Elementary eigenfunctions of NaH¹¹⁺ at E = −2

An electron in ℝ³ has H = −½Δ − 11/r_A − 1/r_B in atomic units, with A and B fixed R apart. In ξ = (r_A+r_B)/R and η = (r_B−r_A)/R, some eigenfunctions are an exponential times a polynomial. At which distances does that happen for axial angular momentum 2 and energy −2? Which levels are these, and what bounds follow at other R?

Bounds are rounded outwards (lower ones down, upper ones up). Slacks come from the printed bounds.

Put p = R and ψ = (x+iy)²f(ξ)g(η), with AB along z. Then 2r_Ar_B(H + 2) acts on fg as X + Y, where
X = −(ξ²−1)∂² − 6ξ∂ + p²(ξ²−1) − 12pξ and Y = −(1−η²)∂² + 6η∂ + p²(1−η²) − 10pη,
the last coefficients being R times the charges' sum 12 and difference 10. A solution needs Xf = αf and Yg = −αg. With s = ξ − 1, X acts as follows on the powers of s that multiply e^(−ps):
1 → −6p − 6ps,
s → −6 + (−2p − 6)s − 4ps²,
s² → −16s + (2p − 14)s² − 2ps³,
s³ → −30s² + (6p − 24)s³.
So it keeps polynomials of degree 3. In w = −η − 1, −Y has the same form, and keeps those of degree 2:
1 → −4p − 4pw,
w → −6 − 6w − 2pw²,
w² → −16w + (4p − 14)w².

The leading minors of α minus the first tridiagonal matrix are
α + 6p,
α² + 8pα + 6α + 12p²,
α³ + 6pα² + 20α² − 4p²α + 36pα + 84α − 24p³ − 216p²,
α⁴ + 44α³ − 40p²α² + 564α² − 1008p²α + 2016α + 144p⁴ − 5184p².
The leading minors of α minus the second tridiagonal matrix are
α + 4p,
α² + 4pα + 6α,
α³ + 20α² − 16p²α + 84α − 128p².
Eliminating α, the two determinants share a root, for p ≠ 0, exactly when 2025p⁴ − 396p² − 18656 = 0. That has one positive root. The zeros of f on ξ > 1 and of g on |η| < 1 then say which level it is, by Sturm's theorem, and it is named after its united-atom limit.

p ≈ 1.770, R₀ in [1.7704, 1.7705], α ≈ −16.46: f ≈ (ξ+0.68)(ξ+0.11)(ξ−2.92)e^(−pξ) has one node and g ≈ (η−0.04)(η−0.65)e^(pη) has 2 nodes, so this is 6gδ.

By the virial theorem the product RE falls along a level as R grows. So (−2)R₀/R is a lower bound at every R < R₀, and an upper bound at every R > R₀. Here it is beside enclosures from long Laguerre and Legendre series with proved tails, the slack being its distance from their nearer end:
level | R | bound | enclosure | slack/(−E)
6gδ | 1.7 | E ≥ −2.083 | [−2.002, −2.001] | 4.0%
6gδ | 1.9 | E ≤ −1.863 | [−1.997, −1.996] | 6.7%